Anticommutation bounds for the Kitaev–Heisenberg model on a ring of 7 with one edge capped

With Pauli matrices X, Y, Z on 8 sites, H is the sum of
YᵢYⱼ + ZᵢZⱼ on i–j = 1–2, 3–4
XᵢXⱼ + ZᵢZⱼ on i–j = 1–8, 2–3, 4–5, 6–7
XᵢXⱼ + YᵢYⱼ on i–j = 1–7, 2–8, 5–6
Bound its lowest eigenvalue E₀.

Bounds, including those on the stars' eigenvalues, are rounded outwards (lower ones down, upper ones up). Percentages come from the printed bounds.

The 18 terms alone give E₀ ≥ −18×1 = −18. If strings P anticommute in pairs, (Σ cP)² = Σ c². Split H into such groups, and add up their minima:
  Y₁Y₂ + Z₁Z₈ + X₂X₈ ≥ −√3
  Z₁Z₂ + X₂X₃ + Y₂Y₈ ≥ −√3
  Y₃Y₄ + Z₂Z₃ ≥ −√2
  Z₃Z₄ + X₄X₅ ≥ −√2
  X₁X₈ + Y₁Y₇ ≥ −√2
  Z₄Z₅ + X₅X₆ ≥ −√2
  X₆X₇ + Y₅Y₆ ≥ −√2
  Z₆Z₇ + X₁X₇ ≥ −√2
So E₀ ≥ −2×√3 − 6×√2 ≥ −11.950.

Halving some terms between two groups does better:
  0.5Y₁Y₂ + Z₁Z₈ + X₁X₇ ≥ −1.5
  0.5Y₁Y₂ + Z₂Z₃ + X₂X₈ ≥ −1.5
  0.5Z₁Z₂ + X₁X₈ + Y₁Y₇ ≥ −1.5
  0.5Z₁Z₂ + X₂X₃ + Y₂Y₈ ≥ −1.5
  Y₃Y₄ + Z₄Z₅ ≥ −√2
  Z₃Z₄ + X₄X₅ ≥ −√2
  X₆X₇ + Y₅Y₆ ≥ −√2
  Z₆Z₇ + X₅X₆ ≥ −√2
So E₀ ≥ −4×1.5 − 4×√2 ≥ −11.657.

Or split H into stars, each with half of each of one site's bonds. Their lowest eigenvalues are at least −1.708 for {1,2} and −1.367 for {3…8}, so E₀ ≥ −11.618.

From above, take a stabilizer state with X₁X₈ = Z₁Z₈ = X₂X₃ = Z₂Z₃ = X₄X₅ = Z₄Z₅ = X₆X₇ = Z₆Z₇ = −1. The other 10 terms average 0, as each anticommutes with one of these (Y₁Y₂ with X₁X₈, Z₁Z₂ with X₁X₈, Y₃Y₄ with X₂X₃, Z₃Z₄ with X₂X₃, X₁X₇ with Z₁Z₈, Y₁Y₇ with X₁X₈, X₂X₈ with Z₁Z₈, Y₂Y₈ with X₁X₈, …). So E₀ ≤ −8×1 = −8.

Diagonalization certifies −9.79428 ≤ E₀ ≤ −9.79427. Relative to that upper bound, the groups are 19% off, the stars 19% and the stabilizer state 18%. A moment bound minimizes ⟨H⟩ requiring only ⟨O†O⟩ ≥ 0, for O in the span of 1 and:
  the 24 single Paulis (84 moments after symmetry): no gain over −18
  the 18 terms, knowing only which anticommute (Lovász): E₀ ≥ −11.657, 19% off
  the terms, with their true products (132 moments): E₀ ≥ −10.931, 12% off
  + all strings on a site or bond (588 moments, 0.2 s): E₀ ≥ −10.052, 2.6% off
  + products of touching terms (919 moments, 0.5 s): E₀ ≥ −9.853, 0.60% off
  + products of any two terms (1915 moments, 3 s): E₀ ≥ −9.79428, <0.001% off

Uncertified means of each type of term:
term | Lovász | last relaxation | a ground state
YY on 1–2, 3–4 | −0.520 | −0.257 | −0.257
ZZ on 1–2, 3–4 | −0.520 | −0.320 | −0.320
XX on 1–8, 2–3, 4–5, … | −0.687 | −0.727 | −0.727
ZZ on 1–8, 2–3, 4–5, … | −0.687 | −0.526 | −0.526
XX on 1–7, 2–8, 5–6 | −0.680 | −0.748 | −0.748
YY on 1–7, 2–8, 5–6 | −0.680 | −0.461 | −0.461